Moment hierarchy for a compass-type model on the J₁–J₂ kagome lattice, K = (−1, −0.3)

Spins 1/2 with Pauli matrices σ = (X, Y, Z) sit on the infinite J₁–J₂ kagome lattice. Its 2D cell has three sites (A1 to A3), and A2(−1,1) is A2 shifted by (−1,1) cells. Each cell's twelve bonds form two symmetry classes:
class 1, K₁ = −1: x-bonds A1–A2, A1–A2(−1,1); y-bonds A1–A3, A1–A3(0,1); z-bonds A2–A3, A2–A3(1,0) (first neighbours, making a connected net)
class 2, K₂ = −0.3: x-bonds A1–A3(1,0), A1–A3(−1,1); y-bonds A2–A3(0,1), A2–A3(1,−1); z-bonds A1–A2(−1,0), A1–A2(0,1) (second neighbours, making separate nets)
H = Σ K σᵞᵢσᵞⱼ counts each bond once. Here γ is the bond's own axis. Bound the ground-state energy per site, e.

Bounds and proved ranges are rounded outwards (lower ends down, upper ends up). Gaps and percentages come from the printed numbers.

Let k₁, k₂ be the means of ⟨σᵞσᵞ⟩ over each class. Then e = −2k₁ − 0.6 k₂. A symmetry that permutes the bonds' axes permutes X, Y and Z with them, by a rotation that includes time reversal if the permutation is odd. Squares give a first bound. Products are symmetrized, so that anticommuting strings cancel, and a string outside H is bounded by ±1.
Call A1 site 0 and A2, A2(−1,1), A3, A3(0,1), A3(1,0), A3(−1,1), A2(−1,0), A2(0,1) sites 1 to 8, with T₁ = X₀X₁+X₀X₂+Y₀Y₃+Y₀Y₄ and T₂ = X₀X₅+X₀X₆+Z₀Z₇+Z₀Z₈. For V = −3.3 + T₁ + 0.3 T₂,
  0 ≤ V² = 10.89 − 6.6 T₁ − 1.98 T₂ + T₁² + 0.6 T₁T₂ + 0.09 T₂².
On average T₁ = 4k₁, T₂ = 4k₂, T₁² ≤ 8, T₁T₂ ≤ 4 and T₂² ≤ 8, so −26.4 k₁ − 7.92 k₂ ≥ −22.01.
Multiplying by 5/66 gives e ≥ −1.6675.

Any state bounds e from above. These repeat a unit along the given cell vectors, perhaps with commuting or disjoint gates on top, so that interval arithmetic can evaluate them on the infinite lattice.
optimized unit | repeated by | e ≤
three unentangled spins | (1,0) (0,1) | −1.0440
three spins with 12 commuting gates exp(−iθSᶻSᶻ), one a bond, in local axes | (1,0) (0,1) | −1.1218
one 15-site cluster | (2,−3) (1,1) | −1.1104
one 12-site cluster joined by two 4-site gates | (2,0) (0,2) | −1.1319

The matrix ⟨P†Q⟩ over any list of operators is positive semidefinite in every state. A ground state averaged over symmetries keeps its energy, so entries can be equated under translations and 6 point operations, and many vanish or coincide by spin symmetries and time reversal. Optimizing over the remaining entries, or moments, is a semidefinite program, whose dual certificate is verified in interval arithmetic. The list is centred on A1, with 1 included, and reach is the sum of an operator's sites' distances from the centre, in bonds. For example, with A1, A2, A3, A3(1,0) as sites 0 to 3, the matrix's real part includes
P \ Q | X₀ | X₁ | X₃ | iZ₀Y₂
X₀ | 1 | k₁ | k₂ | k₁
X₁ | k₁ | 1 | ⟨X₁X₃⟩ | 0
X₃ | k₂ | ⟨X₁X₃⟩ | 1 | 0
iZ₀Y₂ | k₁ | 0 | 0 | 1

rung | operators added (how many) | moments | e ≥ | relative gap to −1.1319 | uncertified k₁, k₂ | seconds
1 | X, Y, Z to reach 1 (27); H's own bond strings to reach 1 (8) | 30 | −1.5363 | 36% | 0.65, 0.39 | <0.1
2 | X, Y, Z to reach 3 (201); H's own bond strings to reach 3 (54) | 454 | −1.5012 | 33% | 0.58, 0.58 | 0.2
3 | other Pauli strings on bonds to reach 2 (144) | 1314 | −1.2661 | 12% | 0.56, 0.23 | 2
4 | X, Y, Z to reach 6 (771); H's own bond strings to reach 8 (404) | 5237 | −1.2599 | 11% | 0.56, 0.22 | 120

Starting from rung 3's −1.2661, each group of operators is either dropped or extended by one shell, and the extensions' gains were used to choose rung 4:
operators | e ≥ if dropped | next reach (how many) | moments | e ≥ if extended
X, Y, Z | −1.3256 | 4 (351) | 1509 | −1.2622
H's own bond strings | −1.2666 | 4 (90) | 1649 | −1.2661
other Pauli strings on bonds | −1.5012 | not run | – | –
Dropping other Pauli strings on bonds costs most, 0.2351 or 175% of that rung's gap. Of the extensions that were run, that of X, Y, Z gains most, 0.0039 or 2.9% of that rung's gap.

Rung 4 raises the −1.6675 worked out above to −1.2599, with a separate certificate that isn't printed. So −1.2599 ≤ e ≤ −1.1319, which is 0.0879 to 0.2159 below the unentangled state's −1.0440. Diagonalizing 12 sites with periods (2,0) (0,2) gives an uncertified −1.1609. Minimizing and maximizing a mean under rung 3 and e ≤ −1.1319 bounds it too.
symmetry-averaged mean | rung 4, uncertified | best trial state | proved range
k₁ | 0.563 | 0.514 | 0.433 to 0.578
k₂ | 0.224 | 0.174 | −0.039 to 0.443

At other values of K₂, rung 3 and a state with commuting gates, its repeating unit and angles chosen afresh for each row, give these bounds, beside the rung's uncertified means:
K₂ | e ≥ | e ≤ | relative gap | k₁ | k₂
−0.9 | −1.6638 | −1.4983 | 11% | 0.45 | 0.43
−0.7 | −1.5035 | −1.3466 | 12% | 0.49 | 0.37
−0.5 | −1.3701 | −1.2148 | 13% | 0.54 | 0.29
−0.1 | −1.1845 | −1.0740 | 10% | 0.58 | 0.17
0.1 | −1.1845 | −1.0768 | 10% | 0.58 | −0.17
0.5 | −1.3701 | −1.2148 | 13% | 0.54 | −0.29